Raising a lower bound for paired electrons, a few operators at a time: 6 electrons in 6 orbitals of the cyanate ion with its N–C bond stretched to 1.55 Å

The cyanate ion (CNO⁻, SMILES N#C[O-]), with its N–C bond stretched from 1.17 to 1.55 Å. It lies along z. Bond lengths in Å: C–O 1.21. We keep 6 electrons in 6 localized RHF/cc-pVDZ orbitals, and freeze the other 16. Filled in the mean field: 1 = σ(N–C), 2 = πx(C–O), 3 = πy(C–O). Empty: 4 = πx*(N–C–O), 5 = πy*(N–C–O), 6 = σ*(N–C).

We keep only the states in which every orbital is empty or holds a pair (seniority zero), so that each orbital is a pseudospin. Let b_p remove the pair from orbital p, and n_p = b_p†b_p. Operators on different orbitals commute, b_p b_p = 0 and b_p b_p† = 1 − n_p. Then H = Σ ε_p n_p + Σ_(p<q) [V_pq n_p n_q + K_pq (b_p†b_q + b_q†b_p)], where ε is the energy of a pair, V the repulsion of two pairs and K the exchange integral. It is defined by these rounded values, in millihartree, and any others are zero.
ε1 = −4185, ε2 = −4944, ε3 = −4944, ε4 = −3548, ε5 = −3548, ε6 = −2135
V12 = 1229, V13 = 1229, V14 = 1866, V15 = 1866, V16 = 2135, V23 = 2375, V24 = 1522, V25 = 1602, V26 = 1080, V34 = 1602, V35 = 1522, V36 = 1080, V45 = 1814, V46 = 1787, V56 = 1787
K12 = 6, K13 = 6, K14 = 41, K15 = 41, K16 = 148, K23 = 30, K24 = 93, K25 = 8, K26 = 3, K34 = 8, K35 = 93, K36 = 3, K45 = 19, K46 = 33, K56 = 33

E₀ is the lowest energy of this H for 3 pairs. Leaving out states can only raise the energy, so a lower bound for this H is not one for the whole active space. ⟨H⟩ is linear in the moments, the expectation values of normal-ordered products. As H is real, we can take the state to be real, so that a product and its adjoint have the same moment. Minimizing ⟨H⟩ over all values of the moments that meet a chosen set of necessary conditions is a semidefinite program, and gives a lower bound (the moment or sum-of-squares hierarchy, or bootstrap).

The conditions that we impose are:
- Products of occupations have the moments of some probability distribution over determinants with 3 pairs. Any other moment has the box bounds ±0.5.
- The square O†O has ⟨O†O⟩ ≥ 0 for every real combination O of the operators in a chosen basis, so that their moment matrix ⟨A†B⟩ is positive semidefinite. The basis can hold products of b, b† and n on up to two orbitals. The matrix has a block for each change in the number of pairs: b (with nb), b† (with nb†), b†b (with 1, n and nn), bb and b†b†. A moment enters the program when it first appears in H or in a condition, so a larger basis can bring new unknowns. So we test a candidate on the known part of its matrix, leaving out the operators whose products with it are new moments.

This H is small enough to diagonalize, so we do that first. To make a trial state, we take the main kets of the exact lowest state, and optimize and round their amplitudes. This trial state, which we don't normalize, gives an upper bound. Its kets list the orbitals that hold a pair.
ψ = 200|1 2 3⟩ − 17|2 3 6⟩ − 15|1 3 4⟩ − 15|1 2 5⟩ − 6|2 3 4⟩ − 6|2 3 5⟩ + |3 4 6⟩ + |2 5 6⟩
Its energy is U ≈ −9268.035, and its correlation energy, counted from its first ket, is 28. The orbitals hold 1.98, 1.99, 1.99, 0.01, 0.01 and 0.01 electrons, each rounded separately. By the gap we mean U minus the lower bound, and by a gain or loss a rise or fall of the lower bound. We also use E₀ to judge our progress and decide when to stop.

We start with these operators in the basis:
Block b†: b1†, b2†, b3†, b4†, b5†, b6†
The bound is then −9349.6.

At each step we look for single operators or small groups that would rule out the current minimizer, and shortlist them, mainly by cheap estimates that use ψ. We try each candidate by solving again, and keep the one that raises the bound most per operator. Those that we show or work through are picked afterwards: the winner, and a sample that favours large gains and violations. Choices are made before rounding, and ties or very near ties are broken arbitrarily. Gains, losses and computed bounds follow from the rounded gaps, so a very small gain or loss shows as zero. Moments, matrix entries, weights and other diagnostics are each rounded from unrounded values, so they can disagree in the last digits, or show as zero when small. Numbers are computed in floating point unless they are called proved. Proved bounds are rounded outwards, and the windows between them come from the printed numbers, as do percentages. By the minimizer we mean the optimal moments, taken near their analytic centre if they aren't unique.

The dual solution is a certificate: it writes ⟨H⟩ as the bound plus nonnegative terms, such as weighted squares. A term's slack is its value in ψ, so the slacks add up to the gap and show where the bound, or ψ, falls short. In a tight certificate, an operator's square can therefore have a large weight only if the operator nearly annihilates ψ. A certificate's split into squares isn't unique, so squares that we quote in different places can come from different splits. In tables, O combines the new operators, and perhaps some already in the basis, so that its square has a negative average at the minimizer.

Step 1. The gap is 81.6. We try 19 candidates, and show 8.
Terms with most slack, taking at most one from each block: the square of b1† + 0.71 b6† + 0.61 b4† + 0.61 b5† + … with weight 49 has 51; 21(0.5 + ⟨b4†b6⟩) has 11.
The off-diagonal moments that lower the minimizer's energy most, relative to ψ, are ⟨b4†b6⟩ = −0.5 (0.00 in ψ; coefficient 66 in ⟨H⟩, counting every term with this moment), ⟨b5†b6⟩ = −0.5 (0.00 in ψ; coefficient 66 in ⟨H⟩), ⟨b4†b5⟩ = −0.49 (0.00 in ψ; coefficient 38 in ⟨H⟩) and ⟨b1†b6⟩ = −0.106 (−0.084 in ψ; coefficient 296 in ⟨H⟩).
add | O | ⟨O†O⟩ | in ψ | gain
n5, b5†b6 | n5 + b5†b6 | −1.0 | 0.02 | 26.7
b6†b5, n6 | b6†b5 + n6 | −1.0 | 0.02 | 26.7
b4, b5, b6 | b4 + b5 + b6 | −3.0 | 0.03 | 70.0
b5, b6 | b5 + b6 | −1.0 | 0.02 | 26.7
n4b6†, n6b4† | n4b6† + n6b4† | −1.0 | 0.02 | 26.7
n6b4† | n6b4† + 0.4 b6† | −0.24 | 0.17 | 25.6
n5b6† | n5b6† + 0.4 b5† | −0.23 | 0.17 | 20.1
n6b5† | n6b5† + 0.4 b6† | −0.24 | 0.17 | 25.6
We keep n6b4†.

Step 2. The gap is 56.0. We try 18 candidates, and show 10.
Terms with most slack: 54(0.5 + ⟨b5†b6⟩) has 27; 33(0.5 + ⟨b4†b5⟩) has 16.
(a) The minimizer has ⟨b4†b5⟩ = −0.5 (0.00 in ψ; coefficient 38 in ⟨H⟩), ⟨n4⟩ = 0.01, ⟨n5⟩ = 0.01 and ⟨n4n5⟩ = 0.01. For O = n4b5† + n5b4†,
⟨O†O⟩ = [⟨n4⟩ − ⟨n4n5⟩] + [⟨n5⟩ − ⟨n4n5⟩] + 2⟨b4†b5⟩ = 0.00 + 0.00 − 1.00 = −1.00, against 0.01 in ψ.
Adding n4b5† and n5b4† would bring in 8 new moments, and constrain ⟨b4†b5⟩, whose box-bound term has slack 16. They gain 16.6, and separately they gain 15.0 and 14.9.
(b) The minimizer has ⟨b5†b6⟩ = −0.5 (0.00 in ψ; coefficient 66 in ⟨H⟩), ⟨n6⟩ = 0.00 and ⟨n5n6⟩ = 0. For O = n6b5† + 0.4 b6†,
⟨O†O⟩ = [⟨n6⟩ − ⟨n5n6⟩] + 0.16[1 − ⟨n6⟩] + 0.8⟨b5†b6⟩ = 0.00 + 0.16 − 0.40 = −0.24, against 0.17 in ψ.
Adding n6b5† would bring in the new moments ⟨n6b1†b5⟩, ⟨n6b2†b5⟩ and ⟨n6b3†b5⟩, and constrain ⟨b5†b6⟩, whose box-bound term has slack 27. It gains 24.0.
Gains from other candidates: n5 and b5†b6 → 27.0; b6†b4, b6†b5 and n6 → 43.9; b6†b5 and n6 → 27.0; b5 and b6 → 27.0; n6b1† → 3.7; n5b4† → 14.9; n4b6† → 1.1; n5b6† → 21.3.
We keep n6b5†.

Step 3. The gap is 32.0. We try 19 candidates, and show 8.
Terms with most slack: 33(0.5 + ⟨b4†b5⟩) has 16; the square of b1† + 0.62 n6b4† + 0.62 n6b5† + 0.23 b6† + … with weight 325 has 10.
(a) The minimizer has ⟨b4†b5⟩ = −0.5 (0.00 in ψ; coefficient 38 in ⟨H⟩), ⟨n4⟩ = 0.01 and ⟨n4n5⟩ = 0.01. For O = n4b5† + 0.4 b4†,
⟨O†O⟩ = [⟨n4⟩ − ⟨n4n5⟩] + 0.16[1 − ⟨n4⟩] + 0.8⟨b4†b5⟩ = 0.00 + 0.16 − 0.40 = −0.24, against 0.17 in ψ.
Adding n4b5† would bring in 4 new moments, and constrain ⟨b4†b5⟩, whose box-bound term has slack 16.3. It gains 16.2.
(b) The minimizer has ⟨b1†b6⟩ = −0.133 (−0.08 in ψ; coefficient 296 in ⟨H⟩), ⟨n6⟩ = 0.006 and ⟨n1n6⟩ = 0. For O = n6b1† + 0.1 b6†,
⟨O†O⟩ = [⟨n6⟩ − ⟨n1n6⟩] + 0.01[1 − ⟨n6⟩] + 0.2⟨b1†b6⟩ = 0.0060 + 0.0099 − 0.0266 = −0.0107, against 0.0003 in ψ.
Adding n6b1† would bring in the new moments ⟨n6b1†b2⟩ and ⟨n6b1†b3⟩. It gains 2.3.
Gains from other candidates: n4 and b4†b5 → 16.3; b6†b4 and b6†b5 → 16.1; b4 and b5 → 15.9; n4b5† and n5b4† → 17.8; n5b4† → 16.2; n5b6† → 3.0.
We keep n4b5†.

Step 4. The gap is 15.83. We try 22 candidates, and show 9.
Terms with most slack: the square of b1† + 0.89 n6b4† + 0.82 n6b5† + 0.23 b6† + … with weight 255 has 8.7.
(a) The minimizer has ⟨b4†b5⟩ = −0.09 (0.00 in ψ; coefficient 38 in ⟨H⟩), ⟨b4†b6⟩ = −0.06 (0.00 in ψ; coefficient 66 in ⟨H⟩), ⟨b5†b6⟩ = −0.06 (0.00 in ψ; coefficient 66 in ⟨H⟩), ⟨n4⟩ = 0.02, ⟨n5⟩ = 0.01, ⟨n6⟩ = 0.00, ⟨n4n6⟩ = 0, ⟨n5n6⟩ = 0 and ⟨n6b4†b5⟩ = 0.00. For O = b6†b4 + b6†b5 + 0.9 n6,
⟨O†O⟩ = [⟨n4⟩ − ⟨n4n6⟩] + [⟨n5⟩ − ⟨n5n6⟩] + 0.81⟨n6⟩ + 2[⟨b4†b5⟩ − ⟨n6b4†b5⟩] + 1.8⟨b4†b6⟩ + 1.8⟨b5†b6⟩ = 0.02 + 0.01 + 0.00 − 0.18 − 0.11 − 0.11 = −0.37, against 0.029 in ψ.
Adding b6†b4, b6†b5 and n6 gains 4.25.
(b) The minimizer has ⟨n4n5⟩ = 0.01. For O = n5b4† + 0.9 n4b5†,
⟨O†O⟩ = [⟨n5⟩ − ⟨n4n5⟩] + 0.81[⟨n4⟩ − ⟨n4n5⟩] + 1.8⟨b4†b5⟩ = 0.000 + 0.008 − 0.162 = −0.154, against 0.013 in ψ.
Adding n5b4† would bring in 4 new moments. It gains 1.68.
(c) The minimizer has ⟨b5†b6⟩ = −0.058 (0.00 in ψ; coefficient 66 in ⟨H⟩), ⟨n1⟩ = 0.98, ⟨b1†b5⟩ = −0.02 and ⟨b1†b6⟩ = −0.12. For O = b6 + 0.9 b5 + 0.1 b1,
⟨O†O⟩ = ⟨n6⟩ + 0.81⟨n5⟩ + 0.01⟨n1⟩ + 1.8⟨b5†b6⟩ + 0.2⟨b1†b6⟩ + 0.18⟨b1†b5⟩ = 0.000 + 0.008 + 0.010 − 0.104 − 0.024 − 0.004 = −0.114, against 0.005 in ψ.
Adding b1, b5 and b6 gains 5.42.
Gains from other candidates: n4, b4†b5 and b4†b6 → 3.84; b6†b1, b6†b5 and n6 → 5.42; n6b1† → 1.80; n4b6† → 1.67; n5b6† → 1.76; b1b6, b4b6 and b5b6 → 3.21.
We keep b1, b5 and b6. To see why b6 and b1 go together, note that b6|2 3 6⟩ = b1|1 2 3⟩. These kets have amplitudes −17 and 200 in ψ, so they cancel in b6 + 0.085 b1. Its square averages to 0.000004 in ψ, against 0.0071 for b6 alone. The new certificate has b1 in the square of b6 + 0.1 b1 + 0.06 b5, with weight 437, and its cross terms with b1 supply 87 of the coefficient 296 of ⟨b1†b6⟩ in ⟨H⟩.

Step 5. The gap is 10.41. We try 31 candidates, and show 10.
Slack in each block or other part of the certificate, leaving out any that rounds to zero: determinants 1.6, b 0.1, b† 8.7.
Off the diagonal, the energy is lowered most by ⟨b4†b6⟩ = −0.10 (0.00 in ψ; coefficient 66 in ⟨H⟩), ⟨b4†b5⟩ = −0.11 (0.00 in ψ; coefficient 38 in ⟨H⟩) and ⟨b1†b6⟩ = −0.096 (−0.084 in ψ; coefficient 296 in ⟨H⟩).
The minimizer has ⟨b4†b5⟩ = −0.11 (0.00 in ψ; coefficient 38 in ⟨H⟩), ⟨n4⟩ = 0.01 and ⟨n5⟩ = 0.00. For O = b5 + 0.9 b4,
⟨O†O⟩ = ⟨n5⟩ + 0.81⟨n4⟩ + 1.8⟨b4†b5⟩ = 0.000 + 0.008 − 0.198 = −0.190, against 0.013 in ψ.
Adding b4 gains 8.29.
Other candidates:
add | O | ⟨O†O⟩ | in ψ | gain
n4, b4†b5 | b4†b5 + 0.9 n4 | −0.18 | 0.013 | 2.83
n4, b4†b6 | n4 + b4†b6 | −0.17 | 0.019 | 4.60
n4b5 | b6 − 0.8 n4b5 + 0.1 b1 | −0.0078 | 0.00023 | 0.10
n1b4† | n6b4† − 0.7 b1† − 0.6 b4† + 0.6 n1b4† | −0.0058 | 0.0058 | 2.78
n4b3† | b3† − 0.6 n4b3† + 0.1 b5† | −0.0063 | 0.00069 | 1.68
n5b3† | n5b3† + 0.1 b5† | −0.0076 | 0.00069 | 1.12
n5b4† | n5b4† + 0.9 n4b5† | −0.19 | 0.013 | 2.88
n4b6† | n4b6† + n6b4† | −0.17 | 0.018 | 4.60
b1b6, b4b6 | b1b6 − b4b6 | −0.019 | <0.0001 | 4.30
We keep b4. The new certificate has b4 in the square of b6 + 0.56 b4 + 0.56 b5 + 0.13 b1, with weight 54, and its cross terms with b4 supply 59 of the coefficient 66 of ⟨b4†b6⟩ in ⟨H⟩.

Step 6. The gap is 2.122. We try 26 candidates, and show 9.
Slack by part: determinants 1.50, b 0.19, b† 0.43.
Off the diagonal, the energy is lowered most by ⟨b2†b4⟩ = −0.078 (−0.074 in ψ; coefficient 186 in ⟨H⟩), ⟨b3†b5⟩ = −0.078 (−0.074 in ψ; coefficient 186 in ⟨H⟩), ⟨b1†b4⟩ = −0.038 (−0.029 in ψ; coefficient 82 in ⟨H⟩) and ⟨b1†b5⟩ = −0.038 (−0.029 in ψ; coefficient 82 in ⟨H⟩).
The minimizer has ⟨b4†b5⟩ = −0.0047 (0.001 in ψ; coefficient 38 in ⟨H⟩), ⟨n1⟩ = 0.99, ⟨n3⟩ = 0.99, ⟨n4⟩ = 0.008, ⟨n5⟩ = 0.0077, ⟨b1†b3⟩ = 0.00, ⟨b1†b4⟩ = −0.038, ⟨b1†b5⟩ = −0.038, ⟨b3†b4⟩ = −0.004 and ⟨b3†b5⟩ = −0.078. For O = b5 + 0.6 b4 + 0.1 b3 + 0.06 b1,
⟨O†O⟩ = ⟨n5⟩ + 0.36⟨n4⟩ + 0.01⟨n3⟩ + 0.0036⟨n1⟩ + 1.2⟨b4†b5⟩ + 0.2⟨b3†b5⟩ + 0.12⟨b1†b5⟩ + 0.12⟨b3†b4⟩ + 0.072⟨b1†b4⟩ + 0.012⟨b1†b3⟩ = 0.0240 (diagonal) − 0.0290 (cross terms) = −0.0050, against 0.0029 in ψ.
Adding b3 gains 0.124.
Other candidates:
add | O | ⟨O†O⟩ | in ψ | gain
n2, b2†b4 | b2†b4 + 0.1 n2 | −0.0043 | 0.00070 | 0.256
n3, b3†b5 | b3†b5 + 0.1 n3 | −0.0043 | 0.00070 | 0.256
b4†b3, n4, b4†b5 | b4†b5 + 0.4 n4 + 0.1 b4†b3 | −0.0038 | 0.0032 | 0.096
n4b2† | n4b2† + 0.1 b4† | −0.0043 | 0.00069 | 0.260
n4b3† | b3† − 0.6 n4b3† + 0.1 b5† | −0.0047 | 0.00069 | 0.521
n3b5† | b3† + 0.62 n3b5† + 0.6 n4b5† − 0.54 b5† | −0.00041 | 0.0030 | 0.009
n5b3† | n5b3† + 0.1 b5† | −0.0043 | 0.00069 | 0.260
b3†b4†, b4†b5† | b3†b4† + 0.1 b4†b5† | −0.0057 | 0.00062 | 0.521
We keep n4b3†.

Step 7. The gap is 1.601. We try 30 candidates.
As a check, we then solve for each operator not yet in block b, with these gains: b2 → 0.780; b3 → 0.058; n1b2 → 0.000; n1b3 → 0.000; n1b4 → 0.000; n1b5 → 0.000; n1b6 → 0.000; n2b1 → 0.000; n2b3 → 0.000; n2b4 → 0.000; n2b5 → 0.000; n2b6 → 0.000; n3b1 → 0.000; n3b2 → 0.000; n3b4 → 0.000; n3b5 → 0.000; n3b6 → 0.000; n4b1 → 0.000; n4b2 → 0.000; n4b3 → 0.001; n4b5 → 0.020; n4b6 → 0.000; n5b1 → 0.000; n5b2 → 0.000; n5b3 → 0.000; n5b4 → 0.036; n5b6 → 0.000; n6b1 → 0.067; n6b2 → 0.002; n6b3 → 0.000; n6b4 → 0.021; n6b5 → 0.017.
The best of these is also the best of our candidates. We keep b2. Note that b4|1 3 4⟩ = b2|1 2 3⟩. These kets have amplitudes −15 and 200 in ψ, so they cancel in b4 + 0.075 b2. Its square averages to 0.00092 in ψ, against 0.0064 for b4 alone. The new certificate has b2 in the square of b4 + 0.08 b6 + 0.07 b2 + 0.04 b5 + …, with weight 411, and its cross terms with b2 supply 60 of the coefficient 186 of ⟨b2†b4⟩ in ⟨H⟩.

Step 8. The gap is 0.821. We try 25 candidates, and show 7.
Slack by part: determinants 0.37, b 0.04, b† 0.41.
add | O | ⟨O†O⟩ | in ψ | gain
b3 | b6 + 0.9 b5 + 0.12 b1 + 0.07 b3 | −0.0011 | 0.00015 | 0.059
n4b3 | b6 + n4b3 | −0.0093 | 0.014 | 0.019
n4b5 | b6 − n4b5 | −0.12 | 0.007 | 0.017
n6b5 | n6b5 − 0.9 b4 + 0.3 b6 − 0.07 b2 | −0.00026 | 0.000081 | 0.018
n6b3† | n6b3† − 0.9 n4b5† + 0.07 b6† | −0.00075 | 0.010 | 0.014
n4b6† | n4b5† − n4b6† | −0.12 | 0.013 | 0.018
b4b5, b4b6 | b4b5 − b4b6 | −0.13 | <0.001 | 0.016
We keep b3. Note that b5|1 2 5⟩ = b3|1 2 3⟩. These kets have amplitudes −15 and 200 in ψ, so they cancel in b5 + 0.075 b3. Its square averages to 0.00092 in ψ, against 0.0064 for b5 alone. The new certificate has b3 in the square of b5 + 0.22 b4 + 0.15 b6 + 0.07 b3 + …, with weight 231, and its cross terms with b3 supply 34 of the coefficient 186 of ⟨b3†b5⟩ in ⟨H⟩.

Step 9. The gap is 0.762. We try 20 candidates, and show 10.
add | O | ⟨O†O⟩ | in ψ | gain
n4b5 | b6 − 0.7 n4b5 + 0.1 b1 | −0.0030 | 0.00023 | 0.438
n4b6 | n4b6 − 0.7 b5 − 0.05 b3 | −0.0034 | 0.00048 | 0.000
n6b1 | n6b1 + 0.1 b5 | −0.000043 | 0.000064 | 0.010
n6b1, n6b5 | n6b1 + n6b5 | −0.0011 | 0.00002 | 0.048
n6b4 | b6 + n6b4 + 0.08 b1 | −0.000055 | 0.000051 | 0.013
n4b1†, n5b1† | n5b1† − 0.5 n4b1† + 0.04 b5† | −0.0011 | 0.00037 | 0.079
n6b2† | n6b2† + 0.1 n6b4† | −0.000032 | 0.000012 | 0.002
n5b3† | n5b3† + 0.5 b3† + 0.11 b5† | −0.00013 | 0.000087 | 0.007
n6b3† | n6b3† + 0.1 n6b5† | −0.000031 | 0.000012 | 0.003
b4b5, b4b6 | b4b6 − 0.7 b4b5 | −0.0034 | 0.00002 | 0.000
We keep n4b5.

Step 10. The gap is 0.324. We try 23 candidates, and show 8.
Slack by part: determinants 0.074, b 0.121, b† 0.129.
Terms with most slack: the square of b3† + 0.81 b1† + 0.21 b2† + 0.1 b5† + … with weight 297 has 0.07; 80⟨n2n3n5⟩ has 0.07; the square of b4 + 0.69 b5 + 0.41 b6 − 0.09 n4b5 + … with weight 474 has 0.07.
Off the diagonal, the energy is lowered most by ⟨b1†b5⟩ = −0.0304 (−0.0294 in ψ; coefficient 82 in ⟨H⟩), ⟨b2†b5⟩ = −0.004 (0.000 in ψ; coefficient 16 in ⟨H⟩) and ⟨b3†b4⟩ = −0.004 (0.000 in ψ; coefficient 16 in ⟨H⟩).
add | O | ⟨O†O⟩ | in ψ | gain
1, b2†b4 | b2†b4 + 0.07 | −0.00087 | 0.000088 | 0.066
n2, b2†b4 | b2†b4 + 0.07 n2 | −0.00090 | 0.000061 | 0.069
n1b5 | b5 − 0.9 n1b5 + 0.03 b1 | −0.00077 | 0.000090 | 0.061
n4b2† | n4b2† + 0.07 b4† | −0.00090 | 0.000057 | 0.069
n2b4 | b4 − 0.8 n2b4 + 0.07 b2 | −0.00083 | 0.00010 | 0.069
n6b1 | n6b1 + 0.05 b4 + 0.05 b5 | −0.000042 | 0.000037 | 0.010
n5b1† | n5b1† + 0.03 b5† | −0.00083 | 0.000037 | 0.054
n6b3† | n6b3† + 0.1 n6b5† | −0.000032 | 0.000012 | 0.003
We keep n4b2†. Note that n4b2†|1 3 4⟩ = b4†|1 2 3⟩. These kets have amplitudes −15 and 200 in ψ, so they cancel in n4b2† + 0.075 b4†. Its square averages to 0.000038 in ψ, against 0.0055 for n4b2† alone. The new certificate has n4b2† in the square of n4b2† − 0.98 n4b3† + 0.49 b3† + 0.04 b4† + …, with weight 418, and its cross terms with n4b2† supply 35 of the coefficient 186 of ⟨b2†b4⟩ in ⟨H⟩.

With 12 operators added, the bound is −9268.290 and the gap is 0.255. We stop here, because little is left to gain in this way.

Gains from completing one block: b†b → 0.103; b → 0.103; b† → 0.102; bb → 0.035; b†b† → 0.000.
Putting every allowed operator into the basis would leave a gap of 0.152.

To see which of the first 9 choices still matter, we take each out of the final basis in turn:
operators | gain when added | loss if removed now
n6b4† | 25.6 | 0.000
n6b5† | 24.0 | 0.000
n4b5† | 16.2 | 0.872
b1, b5, b6 | 5.42 | 13.85
b4 | 8.29 | 8.23
n4b3† | 0.521 | 0.061
b2 | 0.780 | 0.542
b3 | 0.059 | 0.543
n4b5 | 0.438 | 0.500

For a proof in whole numbers, we take the conditions that we chose, and leave out operators or split blocks wherever that loses little. We then search for whole numbers near their sum-of-squares certificate for 20⟨H⟩, by lattice reduction and simulated annealing. Each Gram matrix Z below is given by its lower triangle. It is positive semidefinite, since in Gaussian elimination every pivot is positive, and so Σ Z_AB ⟨A†B⟩ ≥ 0.

b6: 22212
b5: 630 13175
b4: 629 361 13063
n4b5: −12 −6299 1401 3558
b1: 1881 450 437 −147 182
b3: 60 979 77 −461 36 73
b2: 60 99 946 69 35 11 69
Pivots: 22212, 13157, 13036, 355, 0.05, 0.03, 0.06

n4b3†: 22007
n4b2†: 1232 18592
b1†: 0 0 13099
b3†: −12296 −730 84 12169
b2†: −502 −6480 85 589 6493
n4b5†: 2119 −15 147 −776 0 251
b6†: 0 0 1079 0 0 12 89
b4†: 107 922 383 −24 −8 9 31 80
b5†: −882 −54 370 881 61 −51 30 10 74
Pivots: 22007, 18523, 13099, 5298, 4217, 13, 0.09, 0.09, 0.02

Subtract the averages of all these from 20⟨H⟩. For example, these coefficients of 20⟨H⟩ split as follows:
⟨b1†b4⟩: 1640 = 874 (b) + 766 (b†)
⟨b1†b5⟩: 1640 = 900 (b) + 740 (b†)
⟨b1†b6⟩: 5920 = 3762 (b) + 2158 (b†)
⟨b2†b4⟩: 3720 = 1892 (b) + 1828 (b†)
⟨b3†b5⟩: 3720 = 1958 (b) + 1762 (b†)
⟨b4†b6⟩: 1320 = 1258 (b) + 62 (b†)
The part of the remainder that has only occupations is −32004 − 70783⟨n1⟩ − 92456⟨n2⟩ − 86784⟨n3⟩ − 87139⟨n4⟩ − 84061⟨n5⟩ − 64823⟨n6⟩ + 24580⟨n1n2⟩ + 24580⟨n1n3⟩ + 37320⟨n1n4⟩ + 37320⟨n1n5⟩ + 42700⟨n1n6⟩ + 47500⟨n2n3⟩ + 36072⟨n2n4⟩ + 32040⟨n2n5⟩ + 21600⟨n2n6⟩ + 29455⟨n3n4⟩ + 30440⟨n3n5⟩ + 21600⟨n3n6⟩ + 45469⟨n4n5⟩ + 35740⟨n4n6⟩ + 35740⟨n5n6⟩.
Its lowest values on determinants are −185367 on n1n2n3, −185367 on n2n3n6, −185364 on n1n2n5, −185356 on n2n3n4, −185355 on n1n3n4 and −185325 on n2n3n5.
Every other moment cancels.
So E₀ ≥ −185367/20. The computed bound was −9268.290, so this shorter proof gives up 0.060.

With the trial state, we have proved −9268.350 ≤ E₀ ≤ −9268.034, a window of 0.316, or 1.1% of ψ's correlation energy. Our earlier diagonalization gave E₀ ≈ −9268.187, so the lower bound is off by 0.163 and the upper by 0.153.